Stability against breakup of an exciton on a neutral donor with hole mass 2 and electron masses 5 and 1 in a plane

Four point charges move in a continuous plane, with H = Σ pᵢ²/2mᵢ + Σᵢ<ⱼ qᵢqⱼ/rᵢⱼ and ħ = 1. Particles 1 to 4 have charges +1, −1, +1, −1 and masses ∞, 5, 2, 1. E is the bottom of the spectrum. Labels such as 12 name groups of particles. Is there a bound state, and by how much?

All bounds are rounded outwards (lower ones down, upper ones up). Percentages come from the printed numbers and, except the first trial function's, are rounded down.

By the HVZ theorem the continuum starts at the lowest breakup into two fragments. A trial energy proves binding only against lower bounds on those. A fragment with no attraction counts as 0, and a pair with attraction −g/r and ν = 1/mᵢ + 1/mⱼ has −2g²/ν. Triples are bounded below by a verified local energy (Barta) or by their pairs. Upper bounds come from Gaussians or from their own breakups. Rounded outwards:
12: g = 1, ν = 0.2, energy −10
14: g = 1, ν = 1, energy −2
23: g = 1, ν = 0.7, energy [−2.85715, −2.85714]
34: g = 1, ν = 1.5, energy [−1.33334, −1.33333]
123: [−10.01552, −10.00000], not shown to be below its pair 12
124: [−10.01592, −10.00000], not shown to be below its pair 12
134: [−2.08104, −2.06558], at least 3.2% below its pair 14
234: [−2.86600, −2.85723], at least 0.0027% below its pair 23

The breakups are:
fragments | their charges | energy
12 + 34 | 0, 0 | [−11.33334, −11.33333]
124 + 3 | −1, +1 | [−10.01592, −10.00000]
123 + 4 | +1, −1 | [−10.01552, −10.00000]
14 + 23 | 0, 0 | [−4.85715, −4.85714]
234 + 1 | −1, +1 | [−2.86600, −2.85723]
134 + 2 | +1, −1 | [−2.08104, −2.06558]
13 + 24 | +2, −2 | 0
The lowest is 12 + 34.

A first trial function is exp(−Σ aᵢⱼrᵢⱼ²), with a₁₂ = 39, a₁₄ = 0.011, a₂₃ = 0.022, a₃₄ = 0.69 and the rest zero. Its kinetic energy is Σaν ≈ (39 × 0.2 + 0.011 × 1 + 0.022 × 0.7 + 0.69 × 1.5) ≈ 8.86. Each ⟨1/r⟩ is √(2π/Ω), where Ω is the pair's resistance in a network of conductances aᵢⱼ: Ω₁₂ = 0.02564, Ω₁₃ = 30.47, Ω₁₄ = 30.95, Ω₂₃ = 30.47, Ω₂₄ = 30.94, Ω₃₄ = 1.434. The potential energy is −15.65 + 0.4541 − 0.4506 − 0.4541 + 0.4506 − 2.093 ≈ −17.74. The total, about −8.88, is 22% short of −11.33334.

Sums of such Gaussians, with every aᵢⱼ locally optimized as a random search adds terms, under a growing cap on their widths, give in ball arithmetic the upper bounds U. Margins are relative, and rounded down.
Gaussians | U | margin below −11.33334 | seconds
1 | −8.893 | −21.6% | 0.08
3 | −10.907 | −3.77% | 0.3
8 | −11.280 | −0.471% | 0.8
20 | −11.32873 | −0.0407% | 1.7
60 | −11.33314 | −0.00177% | 3.4
200 | −11.33411 | 0.00679% | 11

U first passes −11.33334 with 200 Gaussians. The system is bound, by at least 7.70×10⁻⁴. A separate splitting of H into triples gives E ≥ −11.634, so the binding energy is at most 0.301.

In the last trial state (⟨1/r⟩ is rounded so as to raise the energy, and ⟨r⟩ is uncertified):
pairs | qᵢqⱼ | ⟨1/r⟩ | ⟨r⟩ | ⟨r⟩ of the pair alone
12 | −1 | 19.988 | 0.100 | 0.100
13 | +1 | 0.30692 | 8.33 | –
14 | −1 | 0.30677 | 8.35 | 0.500
23 | −1 | 0.31455 | 8.33 | 0.350
24 | +1 | 0.30149 | 8.36 | –
34 | −1 | 2.6666 | 0.750 | 0.750